Counting pairs by their shells: a lower bound on the ground-state energy of Hf⁵⁰⁺

In Hf⁵⁰⁺, 22 electrons move around a fixed nucleus of charge Z = 72. In atomic units their nonrelativistic Hamiltonian is H = Σ h_i + Σ 1/r_ij, with h = −½∇² − Z/r and the second sum over the 231 pairs. We bound the ground-state energy E in the continuum, by reducing H to a function of how many electrons are in each hydrogenic shell. Working is shown rounded, but the final bounds have been verified in exact and interval arithmetic. Bounds on E are rounded outwards, and the windows between them come from the printed numbers. Some other working uses unrounded values, so its last digits may not match, and a number printed as zero may only be small.

The shells K, L, M, N, O, … of h have n = 1, 2, 3, 4, 5, …, levels −2592/n², and room for 2n² electrons. An electron in the continuum has h ≥ 0, so it does no better than one in a high shell. Without any repulsion the lowest occupation is K²L⁸M¹², with the energy −2592(2 + 8/4 + 12/9) = −13824. From above, the hydrogenic state 1s² 2s² 2p⁶ 3s² 3p⁶ 3d⁴ ⁵D adds a repulsion of 1797. Its orbitals do better with the separate charges 71.6 for 1s, 69.8 for 2s, 68.1 for 2p, 66 for 3s, 63.6 for 3p and 60.2 for 3d, made orthogonal in order of n, and give E ≤ −12121.

A constant repulsion for each type of pair
Name a pair's type A by its two shells, and let Π_A project on the antisymmetric pair states of that type. Let r_A be the largest eigenvalue of r₁₂ within A, and c_AB the norm of its block between A and B. If a state has parts a and b of those types, then with any positive weights y, 2|a||b| ≤ (y_B/y_A)|a|² + (y_A/y_B)|b|². So on any chosen set of types, the matrix of r₁₂ is at most Σ d_A Π_A, with d_A = r_A + Σ c_AB y_B/y_A summed over the other chosen types. Bazley's inequality says that 1/r₁₂ is at least the inverse of that matrix. So 1/r₁₂ ≥ Σ Π_A/d_A, and pairs of the other types keep no repulsion. Then E is at least the lowest energy of any occupation of the shells. Electrons beyond the shells of those types do best to fill the next shells in order, so we consider only occupations in which they do. Each type that we add raises the d of the others.

We quote r and c for Z = 1, rounded up, so that a pair's repulsion is Z/d. Roughly, r² is the sum of the two shells' mean square radii, and the root mean square radius of an s orbital is n√((5n² + 1)/2), or 1.73 for K, 6.48 for L, 14.4 for M and 25.5 for N. If only one occupation mattered, with p_A pairs of type A, the best y_A would be proportional to √p_A/d_A. For each try we optimize the weights against all occupations, to two digits and between 0.000001 and 1.

To choose which types to try at each step, we take the four lowest occupations, less any that lie above the lowest by more than 3% of the window between our two bounds. We rank the types that keep no repulsion in them by their total number of pairs divided by √(n⁴ + n′⁴), a rough measure of r for the shells n and n′. We try adding each of the top three, and the top two together, as far as there are that many. We stop when nothing is left to try, or when every try gains under 0.6% of the window (1.2% if it adds two types).

Start
Take the types within the shells up to L.
type | r | c to the types above | y
KK | 2.19 | – | 0.44
KL | 6.27 | 0.64 | 1
LL | 9.71 | 0.25, 0.88 | 0.9
The lowest occupation is K²L⁸M¹², at −13824 + 72(1/4.16 + 16/7.34 + 28/10.81) = −13463. Next come K²L⁷M¹³ at −13170 and K²L⁶M¹⁴ at −12869. In K²L⁸M¹² the couplings cost most for KL, whose d is 6.27 + (0.64·0.44 + 0.88·0.9)/1 = 7.34.

Step 1
In K²L⁸M¹², the pairs that keep no repulsion are 24 KM, 96 LM and 66 MM.

When both of a type's shells are full, each of its pair states is occupied exactly once, so the mean eigenvalue of r₁₂ can replace the largest. That follows from keeping the block of r₁₂ as a matrix and using the convexity of 1/x. The means are 5.55 for KL and 7.72 for LL.

Some couplings are forbidden by the Pauli principle. In K²L⁸M¹², a pair of type KL can't become LL. A pair's set of types may depend on the other electrons' shells, since those commute with everything that acts on the pair. So we can leave out any type for which they leave no room, and its coupling with it. An outer type then pays nothing for its coupling to a full inner shell, so the weights should fall steeply outwards, until an occupation with an inner hole comes down level with the lowest.
try | r | lowest occupations, within 2 | gain
add KM | 13.62 | K²L⁸M¹² | 73
add LM | 16.81 | K²L⁸M¹² | 308
add MM | 23.32 | K²L⁸M¹² | 171
add LM and MM | 16.81 and 23.32 | K²L⁸M¹² | 428
use the means | – | K²L⁸M¹² | 60
drop the forbidden couplings | – | K²L⁸M¹² | 64
Going by the gain for each type added, we add LM. Of the chosen types, it couples most to LL (c = 2.49) and KL (c = 0.42). The weights become 0.42 for KK, 1 for KL, 0.68 for LL and 0.97 for LM. The lowest occupation is K²L⁸M¹², at −13824 + 72(1/4.49 + 16/7.54 + 28/14.71 + 96/19.06) = −13156. Next come K²L⁸M¹¹N at −13060 and K²L⁸M¹⁰N² at −12964.

Step 2
In K²L⁸M¹², the pairs that keep no repulsion are 24 KM and 66 MM.
try | r | lowest occupations, within 2 | gain
add KM | 13.62 | K²L⁸M¹² | 62
add MM | 23.32 | K²L⁸M¹² | 120
add KM and MM | 13.62 and 23.32 | K²L⁸M¹² | 180
use the means | – | K²L⁸M¹² | 39
drop the forbidden couplings | – | K²L⁸M¹² and K²L⁷M¹³ | 163
Going by the gain for each type added, we drop the forbidden couplings. The weights become 1 for KK, 0.18 for KL, 0.000014 for LL and 0.000001 for LM. The lowest occupation is K²L⁸M¹², at −13824 + 72(1/2.19 + 16/6.27 + 28/9.89 + 96/16.81) = −12992. Next come K²L⁷M¹³ at −12992 and K²L⁸M¹¹N at −12901.

Step 3
In K²L⁸M¹², the pairs that keep no repulsion are 24 KM and 66 MM.
try | r | lowest occupations, within 2 | gain
add KM | 13.62 | K²L⁸M¹² and K²L⁷M¹³ | 119
add MM | 23.32 | K²L⁸M¹² and K²L⁷M¹³ | 191
add KM and MM | 13.62 and 23.32 | K²L⁸M¹² and K²L⁷M¹³ | 305
use the means | – | K²L⁷M¹³ and K²L⁸M¹² | 69
Going by the gain for each type added, we add MM. Of the chosen types, it couples most to LM (c = 2.76) and LL (c = 1.26). The weights become 1 for KK, 0.035 for KL, 0.000058 for LL, 0.000011 for LM and 0.000001 for MM. The lowest occupation is K²L⁸M¹², at −13824 + 72(1/2.19 + 16/6.27 + 28/10.20 + 96/17.06 + 66/23.32) = −12801. Next come K²L⁷M¹³ at −12801 and K²L⁸M¹¹N at −12743.

Step 4
In K²L⁸M¹², the pairs that keep no repulsion are 24 KM.
try | r | lowest occupations, within 2 | gain
add KM | 13.62 | K²L⁸M¹² and K²L⁷M¹³ | 113
use the means | – | K²L⁸M¹² and K²L⁷M¹³ | 61
So we add KM. Of the chosen types, it couples most to KL (c = 1.82) and LM (c = 0.71). The weights become 1 for KK, 0.011 for KL, 0.000025 for LL, 0.0012 for KM, 0.0000066 for LM and 0.000001 for MM. The lowest occupation is K²L⁸M¹², at −13824 + 72(1/2.19 + 16/6.47 + 28/10.42 + 24/13.62 + 96/17.23 + 66/23.32) = −12688. Next come K²L⁷M¹³ at −12688 and K²L⁸M¹¹N at −12640.

Step 5
try | r | lowest occupations, within 2 | gain
use the means | – | K²L⁸M¹² and K²L⁷M¹³ | 52
So we use the means. The weights become 1 for KK, 0.007 for KL, 0.000013 for LL, 0.0013 for KM, 0.0000042 for LM and 0.000001 for MM. The lowest occupation is K²L⁸M¹², at −13824 + 72(1/2.19 + 16/5.89 + 28/8.62 + 24/13.62 + 96/17.47 + 66/23.32) = −12635. Next come K²L⁷M¹³ at −12635 and K²L⁸M¹¹N at −12587. In K²L⁸M¹² the couplings cost most for LL, whose d is 7.72 + (2.49·0.0000042 + 1.26·0.000001)/0.000013 = 8.62.

The proof
These are the types that we have chosen.
type | r | c to the types above | y
KK | 2.19 | – | 1
KL | 6.27 | 0.64 | 0.007
LL | 9.71 | 0.25, 0.88 | 0.000013
KM | 13.62 | 0.27, 1.82, 0.41 | 0.0013
LM | 16.81 | 0.16, 0.42, 2.49, 0.71 | 0.0000042
MM | 23.32 | 0.05, 0.16, 1.26, 0.40, 2.76 | 0.000001
There are finitely many occupations to compare, and K²L⁸M¹² is the lowest of them all. So −12636 ≤ E ≤ −12121, a window of 515.

Where the repulsion went
The hydrogenic state's repulsion is 1797. Replacing ⟨1/r₁₂⟩ by 1/⟨r₁₂⟩ in each of its pair states leaves 1455. Using one distance for each type leaves 1243. Paying for the couplings leaves 1189.

A second case, with the same method and notation
In Hf⁴⁶⁺, 26 electrons move around a fixed nucleus of charge Z = 72. In atomic units their nonrelativistic Hamiltonian is H = Σ h_i + Σ 1/r_ij, with h = −½∇² − Z/r and the second sum over the 325 pairs. We bound the ground-state energy E in the continuum, by reducing H to a function of how many electrons are in each hydrogenic shell.

The shells K, L, M, N, O, … of h have n = 1, 2, 3, 4, 5, …, levels −2592/n², and room for 2n² electrons. Without any repulsion the lowest occupation is K²L⁸M¹⁶, with the energy −2592(2 + 8/4 + 16/9) = −14976. From above, the hydrogenic state 1s² 2s² 2p⁶ 3s² 3p⁶ 3d⁸ ³F adds a repulsion of 2397. Its orbitals do better with the separate charges 71.6 for 1s, 69.7 for 2s, 67.9 for 2p, 65.4 for 3s, 62.7 for 3p and 58.6 for 3d, made orthogonal in order of n, and give E ≤ −12733.

We quote r and c for Z = 1, rounded up, so that a pair's repulsion is Z/d. Roughly, r² is the sum of the two shells' mean square radii, and the root mean square radius of an s orbital is n√((5n² + 1)/2), or 1.73 for K, 6.48 for L, 14.4 for M and 25.5 for N.

Start
Take the types within the shells up to L.
type | r | c to the types above | y
KK | 2.19 | – | 0.44
KL | 6.27 | 0.64 | 1
LL | 9.71 | 0.25, 0.88 | 0.9
The lowest occupation is K²L⁸M¹⁶, at −14976 + 72(1/4.16 + 16/7.34 + 28/10.81) = −14615. Next come K²L⁷M¹⁷ at −14322 and K²L⁶M¹⁸ at −14021. In K²L⁸M¹⁶ the couplings cost most for KL, whose d is 6.27 + (0.64·0.44 + 0.88·0.9)/1 = 7.34.

Step 1
In K²L⁸M¹⁶, the pairs that keep no repulsion are 32 KM, 128 LM and 120 MM.

When both of a type's shells are full, each of its pair states is occupied exactly once, so the mean eigenvalue of r₁₂ can replace the largest. The means are 5.55 for KL and 7.72 for LL.

Some couplings are forbidden by the Pauli principle. In K²L⁸M¹⁶, a pair of type KL can't become LL.
try | r | lowest occupations, within 2 | gain
add KM | 13.62 | K²L⁸M¹⁶ | 107
add LM | 16.81 | K²L⁸M¹⁶ | 430
add MM | 23.32 | K²L⁸M¹⁶ | 326
add LM and MM | 16.81 and 23.32 | K²L⁸M¹⁶ | 673
use the means | – | K²L⁸M¹⁶ | 60
drop the forbidden couplings | – | K²L⁸M¹⁶ | 64
Going by the gain for each type added, we add LM. Of the chosen types, it couples most to LL (c = 2.49) and KL (c = 0.42). The weights become 0.36 for KK, 0.87 for KL, 0.55 for LL and 1 for LM. The lowest occupation is K²L⁸M¹⁶, at −14976 + 72(1/4.56 + 16/7.57 + 28/15.79 + 128/18.60) = −14185. Next come K²L⁸M¹⁵N at −14090 and K²L⁸M¹⁴N² at −13995.

Step 2
In K²L⁸M¹⁶, the pairs that keep no repulsion are 32 KM and 120 MM.
try | r | lowest occupations, within 2 | gain
add KM | 13.62 | K²L⁸M¹⁶ | 91
add MM | 23.32 | K²L⁸M¹⁶ | 242
add KM and MM | 13.62 and 23.32 | K²L⁸M¹⁶ | 329
use the means | – | K²L⁸M¹⁶ | 36
drop the forbidden couplings | – | K²L⁸M¹⁶ and K²L⁷M¹⁷ | 174
Going by the gain for each type added, we add MM. Of the chosen types, it couples most to LM (c = 2.76) and LL (c = 1.26). The weights become 0.4 for KK, 0.96 for KL, 0.55 for LL, 1 for LM and 0.7 for MM. The lowest occupation is K²L⁸M¹⁶, at −14976 + 72(1/4.56 + 16/7.59 + 28/17.56 + 128/20.58 + 120/28.50) = −13943. Next come K²L⁸M¹⁵N at −13883 and K²L⁸M¹⁴N² at −13820.

Step 3
In K²L⁸M¹⁶, the pairs that keep no repulsion are 32 KM.
try | r | lowest occupations, within 2 | gain
add KM | 13.62 | K²L⁸M¹⁶ | 87
use the means | – | K²L⁸M¹⁶ | 32
drop the forbidden couplings | – | K²L⁸M¹⁶ and K²L⁷M¹⁷ | 273
So we drop the forbidden couplings. The weights become 1 for KK, 0.69 for KL, 0.000014 for LL, 0.0000052 for LM and 0.000001 for MM. The lowest occupation is K²L⁸M¹⁶, at −14976 + 72(1/2.19 + 16/6.27 + 28/10.72 + 128/17.34 + 120/23.32) = −13669. Next come K²L⁷M¹⁷ at −13669 and K²L⁸M¹⁵N at −13623. In K²L⁸M¹⁶ the couplings cost most for LL, whose d is 9.71 + (2.49·0.0000052 + 1.26·0.000001)/0.000014 = 10.72.

Step 4
In K²L⁸M¹⁶, the pairs that keep no repulsion are 32 KM.
try | r | lowest occupations, within 2 | gain
add KM | 13.62 | K²L⁸M¹⁶ and K²L⁷M¹⁷ | 148
use the means | – | K²L⁸M¹⁶ and K²L⁷M¹⁷ | 53
So we add KM. Of the chosen types, it couples most to KL (c = 1.82) and LM (c = 0.71). The weights become 1 for KK, 0.0062 for KL, 0.0000084 for LL, 0.0013 for KM, 0.0000039 for LM and 0.000001 for MM. The lowest occupation is K²L⁸M¹⁶, at −14976 + 72(1/2.19 + 16/6.65 + 28/11.02 + 32/13.62 + 128/17.52 + 120/23.32) = −13521. Next come K²L⁷M¹⁷ at −13521 and K²L⁸M¹⁵N at −13485.

Step 5
try | r | lowest occupations, within 2 | gain
use the means | – | K²L⁷M¹⁷ and K²L⁸M¹⁶ | 42
So we use the means. The weights become 1 for KK, 0.0047 for KL, 0.0000052 for LL, 0.0013 for KM, 0.0000028 for LM and 0.000001 for MM. The lowest occupation is K²L⁷M¹⁷, at −14616 + 72(1/2.19 + 14/6.77 + 21/11.05 + 34/20.20 + 119/22.42 + 136/31.05) = −13479. Next come K²L⁸M¹⁶ at −13479 and K²L⁸M¹⁵N at −13442. In K²L⁷M¹⁷ the couplings cost most for LM, whose d is 16.81 + (2.49·0.0000052 + 2.76·0.000001)/0.0000028 = 22.42.

The proof
These are the types that we have chosen.
type | r | c to the types above | y
KK | 2.19 | – | 1
KL | 6.27 | 0.64 | 0.0047
LL | 9.71 | 0.25, 0.88 | 0.0000052
KM | 13.62 | 0.27, 1.82, 0.41 | 0.0013
LM | 16.81 | 0.16, 0.42, 2.49, 0.71 | 0.0000028
MM | 23.32 | 0.05, 0.16, 1.26, 0.40, 2.76 | 0.000001
There are finitely many occupations to compare, and K²L⁷M¹⁷ is the lowest of them all. So −13479 ≤ E ≤ −12733, a window of 746.

Where the repulsion went
The hydrogenic state's repulsion is 2397. Replacing ⟨1/r₁₂⟩ by 1/⟨r₁₂⟩ in each of its pair states leaves 1951. Using one distance for each type leaves 1589. Paying for the couplings leaves 1497.

A third case, with the same method and notation
In Hf³⁸⁺, 34 electrons move around a fixed nucleus of charge Z = 72. In atomic units their nonrelativistic Hamiltonian is H = Σ h_i + Σ 1/r_ij, with h = −½∇² − Z/r and the second sum over the 561 pairs. We bound the ground-state energy E in the continuum, by reducing H to a function of how many electrons are in each hydrogenic shell.

The shells K, L, M, N, O, … of h have n = 1, 2, 3, 4, 5, …, levels −2592/n², and room for 2n² electrons. Without any repulsion the lowest occupation is K²L⁸M¹⁸N⁶, with the energy −2592(2 + 8/4 + 18/9 + 6/16) = −16524. From above, the hydrogenic state 1s² 2s² 2p⁶ 3s² 3p⁶ 3d¹⁰ 4s² 4p⁴ ³P adds a repulsion of 3373. Its orbitals do better with the separate charges 71.6 for 1s, 69.7 for 2s, 67.9 for 2p, 66 for 3s, 62.8 for 3p, 57.3 for 3d, 60.3 for 4s and 56.9 for 4p, made orthogonal in order of n, and give E ≤ −13423.

We quote r and c for Z = 1, rounded up, so that a pair's repulsion is Z/d. Roughly, r² is the sum of the two shells' mean square radii, and the root mean square radius of an s orbital is n√((5n² + 1)/2), or 1.73 for K, 6.48 for L, 14.4 for M, 25.5 for N and 39.7 for O.

Start
Take the types that occur in K²L⁸M¹⁸N⁶.
type | r | c to the types above | y
KK | 2.19 | – | 0.37
KL | 6.27 | 0.64 | 0.79
LL | 9.71 | 0.25, 0.88 | 0.5
KM | 13.62 | 0.27, 1.82, 0.41 | 0.57
LM | 16.81 | 0.16, 0.42, 2.49, 0.71 | 0.99
MM | 23.32 | 0.05, 0.16, 1.26, 0.40, 2.76 | 0.71
KN | 24.07 | 0.17, 0.77, 0.20, 3.78, 0.36, 0.16 | 0.11
LN | 26.99 | 0.10, 0.24, 1.05, 0.44, 3.80, 1.84, 0.73 | 0.21
MN | 33.43 | 0.05, 0.12, 0.78, 0.21, 1.65, 5.37, 0.30, 2.25 | 0.37
NN | 42.95 | 0.02, 0.05, 0.26, 0.11, 0.64, 3.13, 0.25, 1.17, 5.63 | 0.039
The lowest occupation is K²L⁸M¹⁸N⁶, at −16524 + 72(1/4.99 + 16/9.34 + 28/19.55 + 36/19.44 + 144/22.34 + 153/32.12 + 12/57.43 + 48/60.46 + 108/51.79 + 15/182.74) = −15114. Next come K²L⁸M¹⁸N⁵O at −15095 and K²L⁸M¹⁸N⁴O² at −15076. In K²L⁸M¹⁸N⁶ the couplings cost most for LM, whose d is 16.81 + (0.16·0.37 + 0.42·0.79 + 2.49·0.5 + 0.71·0.57 + 2.76·0.71 + 0.36·0.11 + 3.80·0.21 + 1.65·0.37 + 0.64·0.039)/0.99 = 22.34.

Step 1
In K²L⁸M¹⁸N⁵O, the pairs that keep no repulsion are 2 KO, 8 LO, 18 MO and 5 NO.

When both of a type's shells are full, each of its pair states is occupied exactly once, so the mean eigenvalue of r₁₂ can replace the largest. The means are 5.55 for KL, 7.72 for LL, 11.62 for KM, 12.74 for LM and 16.51 for MM.

Some couplings are forbidden by the Pauli principle. In K²L⁸M¹⁸N⁶, a pair of type NN can't become MN.
try | r | lowest occupations, within 3 | gain
add LO | 40.34 | K²L⁸M¹⁸N⁶ | 0
add MO | 46.49 | K²L⁸M¹⁸N⁶ | 0
add NO | 56.08 | K²L⁸M¹⁸N⁶ | 0
add LO and MO | 40.34 and 46.49 | K²L⁸M¹⁸N⁶ | 0
use the means | – | K²L⁸M¹⁷N⁷ | 112
drop the forbidden couplings | – | K²L⁷M¹⁷N⁸ and K²L⁸M¹⁷N⁷ | 500
So we drop the forbidden couplings. The weights become 1 for KK, 0.022 for KL, 0.000087 for LL, 0.004 for KM, 0.000038 for LM, 0.0000095 for MM, 0.001 for KN, 0.000011 for LN, 0.0000052 for MN and 0.000001 for NN. The lowest occupation is K²L⁷M¹⁷N⁸, at −15912 + 72(1/2.21 + 14/6.64 + 21/10.98 + 34/24.58 + 119/24.54 + 136/39.76 + 16/56.15 + 56/49.59 + 136/61.14 + 28/109.42) = −14614. Next come K²L⁸M¹⁷N⁷ at −14614 and K²L⁸M¹⁷N⁶O at −14607. In K²L⁷M¹⁷N⁸ the couplings cost most for MM, whose d is 23.32 + (2.76·0.000038 + 1.84·0.000011 + 5.37·0.0000052 + 3.13·0.000001)/0.0000095 = 39.76.

Step 2
In K²L⁸M¹⁷N⁶O, the pairs that keep no repulsion are 2 KO, 8 LO, 17 MO and 6 NO.
try | r | lowest occupations, within 3 | gain
add LO | 40.34 | K²L⁸M¹⁷N⁷ and K²L⁷M¹⁷N⁸ | 0
add MO | 46.49 | K²L⁸M¹⁷N⁷ and K²L⁷M¹⁷N⁸ | −1
add NO | 56.08 | K²L⁸M¹⁷N⁷ and K²L⁷M¹⁷N⁸ | −1
add LO and MO | 40.34 and 46.49 | K²L⁸M¹⁷N⁷ and K²L⁷M¹⁷N⁸ | −1
use the means | – | K²L⁷M¹⁷N⁸ and K²L⁸M¹⁷N⁷ | 46
A negative gain comes only from our limits on the weights, since a new type with y → 0 would cost nothing. So we use the means. The weights become 1 for KK, 0.017 for KL, 0.000059 for LL, 0.004 for KM, 0.000026 for LM, 0.0000092 for MM, 0.001 for KN, 0.0000075 for LN, 0.000005 for MN and 0.000001 for NN. The lowest occupation is K²L⁷M¹⁷N⁸, at −15912 + 72(1/2.20 + 14/6.75 + 21/11.01 + 34/22.31 + 119/24.88 + 136/35.88 + 16/52.30 + 56/50.08 + 136/56.39 + 28/96.52) = −14568. Next come K²L⁸M¹⁷N⁷ at −14568 and K²L⁸M¹⁷N⁶O at −14561. In K²L⁷M¹⁷N⁸ the couplings cost most for LM, whose d is 16.81 + (2.49·0.000059 + 2.76·0.0000092 + 3.80·0.0000075 + 1.65·0.000005 + 0.64·0.000001)/0.000026 = 24.88.

Step 3
In K²L⁸M¹⁷N⁶O, the pairs that keep no repulsion are 2 KO, 8 LO, 17 MO and 6 NO.
try | r | lowest occupations, within 3 | gain
add LO | 40.34 | K²L⁸M¹⁷N⁷ and K²L⁷M¹⁷N⁸ | −1
add MO | 46.49 | K²L⁸M¹⁷N⁷ and K²L⁷M¹⁷N⁸ | −1
add NO | 56.08 | K²L⁸M¹⁷N⁷ and K²L⁷M¹⁷N⁸ | −1
add LO and MO | 40.34 and 46.49 | K²L⁷M¹⁷N⁸ and K²L⁸M¹⁷N⁷ | −1
Nothing here helps, so we stop.

The proof
These are the types that we have chosen.
type | r | c to the types above | y
KK | 2.19 | – | 1
KL | 6.27 | 0.64 | 0.017
LL | 9.71 | 0.25, 0.88 | 0.000059
KM | 13.62 | 0.27, 1.82, 0.41 | 0.004
LM | 16.81 | 0.16, 0.42, 2.49, 0.71 | 0.000026
MM | 23.32 | 0.05, 0.16, 1.26, 0.40, 2.76 | 0.0000092
KN | 24.07 | 0.17, 0.77, 0.20, 3.78, 0.36, 0.16 | 0.001
LN | 26.99 | 0.10, 0.24, 1.05, 0.44, 3.80, 1.84, 0.73 | 0.0000075
MN | 33.43 | 0.05, 0.12, 0.78, 0.21, 1.65, 5.37, 0.30, 2.25 | 0.000005
NN | 42.95 | 0.02, 0.05, 0.26, 0.11, 0.64, 3.13, 0.25, 1.17, 5.63 | 0.000001
There are finitely many occupations to compare, and K²L⁷M¹⁷N⁸ is the lowest of them all. So −14569 ≤ E ≤ −13423, a window of 1146.

Where the repulsion went
The hydrogenic state's repulsion is 3373. Replacing ⟨1/r₁₂⟩ by 1/⟨r₁₂⟩ in each of its pair states leaves 2740. Using one distance for each type leaves 2627. Paying for the couplings leaves 2403. The occupation K²L⁷M¹⁷N⁸ then lies another 448 below K²L⁸M¹⁸N⁶.

A fourth case, with the same method and notation
In Hf³⁷⁺, 35 electrons move around a fixed nucleus of charge Z = 72. In atomic units their nonrelativistic Hamiltonian is H = Σ h_i + Σ 1/r_ij, with h = −½∇² − Z/r and the second sum over the 595 pairs. We bound the ground-state energy E in the continuum, by reducing H to a function of how many electrons are in each hydrogenic shell.

The shells K, L, M, N, O, … of h have n = 1, 2, 3, 4, 5, …, levels −2592/n², and room for 2n² electrons. Without any repulsion the lowest occupation is K²L⁸M¹⁸N⁷, with the energy −2592(2 + 8/4 + 18/9 + 7/16) = −16686. From above, the hydrogenic state 1s² 2s² 2p⁶ 3s² 3p⁶ 3d¹⁰ 4s² 4p⁵ ²P° adds a repulsion of 3490. Its orbitals do better with the separate charges 71.5 for 1s, 69.7 for 2s, 67.9 for 2p, 66 for 3s, 63 for 3p, 57.3 for 3d, 60.1 for 4s and 56.7 for 4p, made orthogonal in order of n, and give E ≤ −13484.

Start
Take the types that occur in K²L⁸M¹⁸N⁷.
type | r | c to the types above | y
KK | 2.19 | – | 0.37
KL | 6.27 | 0.64 | 0.8
LL | 9.71 | 0.25, 0.88 | 0.5
KM | 13.62 | 0.27, 1.82, 0.41 | 0.57
LM | 16.81 | 0.16, 0.42, 2.49, 0.71 | 1
MM | 23.32 | 0.05, 0.16, 1.26, 0.40, 2.76 | 0.71
KN | 24.07 | 0.17, 0.77, 0.20, 3.78, 0.36, 0.16 | 0.14
LN | 26.99 | 0.10, 0.24, 1.05, 0.44, 3.80, 1.84, 0.73 | 0.25
MN | 33.43 | 0.05, 0.12, 0.78, 0.21, 1.65, 5.37, 0.30, 2.25 | 0.42
NN | 42.95 | 0.02, 0.05, 0.26, 0.11, 0.64, 3.13, 0.25, 1.17, 5.63 | 0.066
The lowest occupation is K²L⁸M¹⁸N⁷, at −16686 + 72(1/5.05 + 16/9.36 + 28/19.81 + 36/19.74 + 144/22.55 + 153/32.77 + 14/50.73 + 56/55.93 + 126/50.25 + 21/130.75) = −15236. Next come K²L⁸M¹⁸N⁶O at −15219 and K²L⁸M¹⁸N⁵O² at −15203. In K²L⁸M¹⁸N⁷ the couplings cost most for LM, whose d is 16.81 + (0.16·0.37 + 0.42·0.8 + 2.49·0.5 + 0.71·0.57 + 2.76·0.71 + 0.36·0.14 + 3.80·0.25 + 1.65·0.42 + 0.64·0.066)/1 = 22.55.

Step 1
In K²L⁸M¹⁸N⁶O, the pairs that keep no repulsion are 2 KO, 8 LO, 18 MO and 6 NO.

When both of a type's shells are full, each of its pair states is occupied exactly once, so the mean eigenvalue of r₁₂ can replace the largest. The means are 5.55 for KL, 7.72 for LL, 11.62 for KM, 12.74 for LM and 16.51 for MM.

Some couplings are forbidden by the Pauli principle. In K²L⁸M¹⁸N⁷, a pair of type NN can't become MN.
try | r | lowest occupations, within 3 | gain
add LO | 40.34 | K²L⁸M¹⁸N⁷ | 0
add MO | 46.49 | K²L⁸M¹⁸N⁷ | 0
add NO | 56.08 | K²L⁸M¹⁸N⁷ | 0
add LO and MO | 40.34 and 46.49 | K²L⁸M¹⁸N⁷ | 0
use the means | – | K²L⁸M¹⁷N⁸ | 114
drop the forbidden couplings | – | K²L⁸M¹⁷N⁸ and K²L⁷M¹⁷N⁹ | 509
So we drop the forbidden couplings. The weights become 1 for KK, 0.019 for KL, 0.000067 for LL, 0.0036 for KM, 0.000029 for LM, 0.0000076 for MM, 0.00098 for KN, 0.0000094 for LN, 0.0000045 for MN and 0.000001 for NN. The lowest occupation is K²L⁸M¹⁷N⁸, at −16560 + 72(1/2.19 + 16/6.66 + 28/10.99 + 34/14.65 + 136/19.04 + 136/26.91 + 16/37.96 + 64/39.91 + 136/43.75 + 28/68.28) = −14726. Next come K²L⁷M¹⁷N⁹ at −14726 and K²L⁸M¹⁷N⁷O at −14722. In K²L⁸M¹⁷N⁸ the couplings cost most for MN, whose d is 33.43 + (5.37·0.0000076 + 5.63·0.000001)/0.0000045 = 43.75.

Step 2
In K²L⁸M¹⁷N⁷O, the pairs that keep no repulsion are 2 KO, 8 LO, 17 MO and 7 NO.
try | r | lowest occupations, within 3 | gain
add LO | 40.34 | K²L⁷M¹⁷N⁹ and K²L⁸M¹⁷N⁸ | −1
add MO | 46.49 | K²L⁸M¹⁷N⁸ and K²L⁷M¹⁷N⁹ | −1
add NO | 56.08 | K²L⁸M¹⁷N⁸ and K²L⁷M¹⁷N⁹ | −1
add LO and MO | 40.34 and 46.49 | K²L⁸M¹⁷N⁸ and K²L⁷M¹⁷N⁹ | −1
use the means | – | K²L⁸M¹⁷N⁸ and K²L⁷M¹⁷N⁹ | 45
A negative gain comes only from our limits on the weights, since a new type with y → 0 would cost nothing. So we use the means. The weights become 1 for KK, 0.015 for KL, 0.000045 for LL, 0.0035 for KM, 0.00002 for LM, 0.0000072 for MM, 0.001 for KN, 0.0000066 for LN, 0.0000044 for MN and 0.000001 for NN. The lowest occupation is K²L⁸M¹⁷N⁸, at −16560 + 72(1/2.19 + 16/6.03 + 28/9.06 + 34/14.70 + 136/19.45 + 136/27.04 + 16/37.30 + 64/40.18 + 136/43.50 + 28/67.72) = −14681. Next come K²L⁷M¹⁷N⁹ at −14681 and K²L⁸M¹⁷N⁷O at −14676. In K²L⁸M¹⁷N⁸ the couplings cost most for LM, whose d is 16.81 + (2.76·0.0000072 + 3.80·0.0000066 + 1.65·0.0000044 + 0.64·0.000001)/0.00002 = 19.45.

Step 3
In K²L⁸M¹⁷N⁷O, the pairs that keep no repulsion are 2 KO, 8 LO, 17 MO and 7 NO.
try | r | lowest occupations, within 3 | gain
add LO | 40.34 | K²L⁸M¹⁷N⁸ and K²L⁷M¹⁷N⁹ | −1
add MO | 46.49 | K²L⁸M¹⁷N⁸ and K²L⁷M¹⁷N⁹ | −1
add NO | 56.08 | K²L⁸M¹⁷N⁸ and K²L⁷M¹⁷N⁹ | −1
add LO and MO | 40.34 and 46.49 | K²L⁸M¹⁷N⁸ and K²L⁷M¹⁷N⁹ | −1
Nothing here helps, so we stop.

The proof
These are the types that we have chosen.
type | r | c to the types above | y
KK | 2.19 | – | 1
KL | 6.27 | 0.64 | 0.015
LL | 9.71 | 0.25, 0.88 | 0.000045
KM | 13.62 | 0.27, 1.82, 0.41 | 0.0035
LM | 16.81 | 0.16, 0.42, 2.49, 0.71 | 0.00002
MM | 23.32 | 0.05, 0.16, 1.26, 0.40, 2.76 | 0.0000072
KN | 24.07 | 0.17, 0.77, 0.20, 3.78, 0.36, 0.16 | 0.001
LN | 26.99 | 0.10, 0.24, 1.05, 0.44, 3.80, 1.84, 0.73 | 0.0000066
MN | 33.43 | 0.05, 0.12, 0.78, 0.21, 1.65, 5.37, 0.30, 2.25 | 0.0000044
NN | 42.95 | 0.02, 0.05, 0.26, 0.11, 0.64, 3.13, 0.25, 1.17, 5.63 | 0.000001
There are finitely many occupations to compare, and K²L⁸M¹⁷N⁸ is the lowest of them all. So −14682 ≤ E ≤ −13484, a window of 1198.

Where the repulsion went
The hydrogenic state's repulsion is 3490. Replacing ⟨1/r₁₂⟩ by 1/⟨r₁₂⟩ in each of its pair states leaves 2834. Using one distance for each type leaves 2704. Paying for the couplings leaves 2451. The occupation K²L⁸M¹⁷N⁸ then lies another 446 below K²L⁸M¹⁸N⁷.